Casimir inequalities for a spin-1 Heisenberg strip with three sites, one square and one hexagon per cell

Each cell n ∈ ℤ has spins aₙ, bₙ and cₙ of length 1 (ħ = 1), and

H = Σₙ [3 (aₙ·bₙ + bₙ·cₙ) + 2 (aₙ·bₙ₊₁ + bₙ·cₙ₊₁ + cₙ·aₙ₊₂)].

Bound the ground-state energy per cell, e, in exact rationals by adding angular momenta.

Bounds are rounded outwards (lower ones down, upper ones up), but a fraction's decimal after ≈ is rounded to the nearest. The gap and percentages come from the printed bounds, and the one after “at most” is rounded up.

Averaged over n, let x = ⟨aₙ·bₙ + bₙ·cₙ⟩/2, y = ⟨aₙ·bₙ₊₁ + bₙ·cₙ₊₁⟩/2 and z = ⟨cₙ·aₙ₊₂⟩, so that e = 6x + 4y + 2z. A block here is two groups of spins, with one coupling inside each and one between them. The pairs in a group of total length A add up to [A(A + 1) − Σs(s + 1)]/2, and groups of lengths A ≥ B have a scalar product in [−B(A + 1), AB]. A block's lowest level, averaged over its images under the lattice's symmetries, is a linear inequality on the means, and a linear program combines these.

Single bonds give x ≥ −2, y ≥ −2 and z ≥ −2, so e ≥ −12 − 8 − 4 = −24.

Blocks of three spins:
- b₁·(a₁ + c₁) ≥ −1×(2 + 1), so x ≥ −3/2 (the last optimum had −2).
- c₁·(b₁ + a₃) ≥ −1×(2 + 1), so x + z ≥ −3 (was −4).
- b₂·(a₁ + c₃) ≥ −1×(2 + 1), so y ≥ −3/2 (was −2).
Then e = 4x + 2(x + z) + 4y ≥ −6 − 6 − 6 = −18. An optimal point is x = −3/2, y = −3/2, z = −3/2.

Blocks of four spins:
- b₁·(a₁ + c₁ + c₂) ≥ −1×(3 + 1), so 2x + y ≥ −4 (was −9/2).
- c₂·(b₁ + b₂ + a₄) ≥ −1×(3 + 1), so x + y + z ≥ −4 (was −9/2).
Then e = 2(2x + y) + 2(x + y + z) ≥ −8 − 8 = −16. An optimal point is x = −4/3, y = −4/3, z = −4/3. Such blocks of five or six gain nothing in x, y and z alone.

Bring in the uncoupled p = ⟨bₙ·aₙ₊₁ + cₙ·bₙ₊₁⟩/2, q = ⟨bₙ·bₙ₊₁⟩, r = ⟨bₙ·aₙ₊₂ + cₙ·bₙ₊₂⟩/2 and t = ⟨bₙ·aₙ₊₃ + cₙ·bₙ₊₃⟩/2, which must cancel in the end:
- b₂·(a₁ + a₂ + c₂ + c₃) ≥ −1×(4 + 1), so x + y ≥ −5/2 (was −8/3).
- With b₁ + b₂ + a₄ of length 0, 1, 2 or 3, 3 c₂·(b₁ + b₂ + a₄) + b₁·b₂ + b₁·a₄ + b₂·a₄ is at least 0 − 3 = −3, −6 − 2 = −8, −9 + 0 = −9 or −12 + 3 = −9, so 3x + 3y + 3z + q + r + t ≥ −9.
- With b₁ + c₁ of length 0, 1 or 2, −b₂·(b₁ + c₁) + b₁·c₁ is at least 0 − 2 = −2, −1 − 1 = −2 or −2 + 1 = −1, so x − p − q ≥ −2.
- With b₂ + a₃ of length 0, 1 or 2, −2 b₁·(b₂ + a₃) + b₂·a₃ is at least 0 − 2 = −2, −2 − 1 = −3 or −4 + 1 = −3, so p − 2q − 2r ≥ −3.
- With b₁ + b₂ of length 0, 1 or 2, −2 a₄·(b₁ + b₂) + b₁·b₂ is at least 0 − 2 = −2, −2 − 1 = −3 or −4 + 1 = −3, so q − 2r − 2t ≥ −3.
- b₁·a₄ ≤ 1×1, so t ≤ 1.
Then e = (1/4)(x + y) + (7/4)(2x + y) + (2/3)(3x + 3y + 3z + q + r + t) + (1/4)(x − p − q) + (1/4)(p − 2q − 2r) + (1/12)(q − 2r − 2t) − (1/2)t ≥ −5/8 − 7 − 6 − 1/2 − 3/4 − 1/4 − 1/2 = −125/8 = −15.625. An optimal point is x = −3/2, y = −1, z = −21/16, p = −1/8, q = 5/8, r = 13/16, t = 1.

All two-group blocks of up to six among nine consecutive spins (ordered a₁, b₁, c₁, a₂, …), with 16 unknowns, give e ≥ −15.0953 from 15 inequalities, a separate certificate that is not printed. The uncoupled p, q, r and t were picked with hindsight, by trying subsets of the means in this program's certificate.

From above, take products of blocks in which two groups at full length are coupled to their least total spin. The projection theorem gives the moments, and a bond between blocks has their product. Periods of 1, 2 and 3 cells were searched.
- Single spins, repeated every cell: point a₁, c₁ up and b₁ down. Then x = −1, y = −1 and z = 1, so e ≤ −8.
- Pairs: nothing lower was found.
- Up to five spins, repeated every three cells: couple a₁ + a₂ + c₂ (spin 3) with b₁ + b₂ (spin 2) to total spin 1, pointing up, so that, for example, ⟨a₁·b₁⟩ = −4/3, ⟨aᶻ₁⟩ = 2/3 and ⟨bᶻ₁⟩ = −1/2; couple c₁ + b₃ (spin 2) with a₃ + c₃ (spin 2) to a singlet, so that, for example, ⟨c₁·a₃⟩ = −3/2. Then x = (−3×4/3 − 2×3/2 + 0)/6 = −7/6, y = (−2×4/3 + 4×0)/6 = −4/9 and z = (−3/2 + 4/9 + 0)/3 = −19/54, so e ≤ −256/27 ≈ −9.4815.

Numerically, locally translation-invariant density matrices on 7 spins certify e ≥ −15.300 (0.6 s for the best cluster tried), and a matrix-product state of bond dimension 32 certifies e ≤ −13.240 (3 s). The gap between the rational bounds −15.0953 (from all two-group blocks) and −256/27 is 5.61, about 42% of |e| ≈ 13.240. By the numerical bounds, the rational lower bound's own error is at most 34% of that gap.

The matrix-product state has x = −1.1645, y = −1.0333, z = −1.0600, p = −0.2220, q = 0.6153, r = 0.4423 and t = 0.7217 (uncertified). Its excess over −125/8, which includes its own error, is the sum of each inequality's slack times its multiplier:

inequality | slack | multiplier | product
x + y ≥ −5/2 | 0.3022 | 1/4 | 0.0756
2x + y ≥ −4 | 0.6377 | 7/4 | 1.1160
3x + 3y + 3z + q + r + t ≥ −9 | 1.0059 | 2/3 | 0.6706
x − p − q ≥ −2 | 0.4422 | 1/4 | 0.1106
p − 2q − 2r ≥ −3 | 0.6628 | 1/4 | 0.1657
q − 2r − 2t ≥ −3 | 1.2873 | 1/12 | 0.1073
t ≤ 1 | 0.2783 | 1/2 | 0.1392

These products, from the rounded means, add up to 2.3850.

With coupling J on the y and z bonds, e = 6x + 2Jy + Jz. Keep to coupled pairs. Other blocks then matter too:
- c₂·(b₁ + a₄) ≥ −1×(2 + 1), so y + z ≥ −3.

J | optimal x, y, z | e ≥
0 to 3 | −3/2, −1, −3/2 | −9 − (7/2)J
3 to 12 | −1, −3/2, −3/2 | −6 − (9/2)J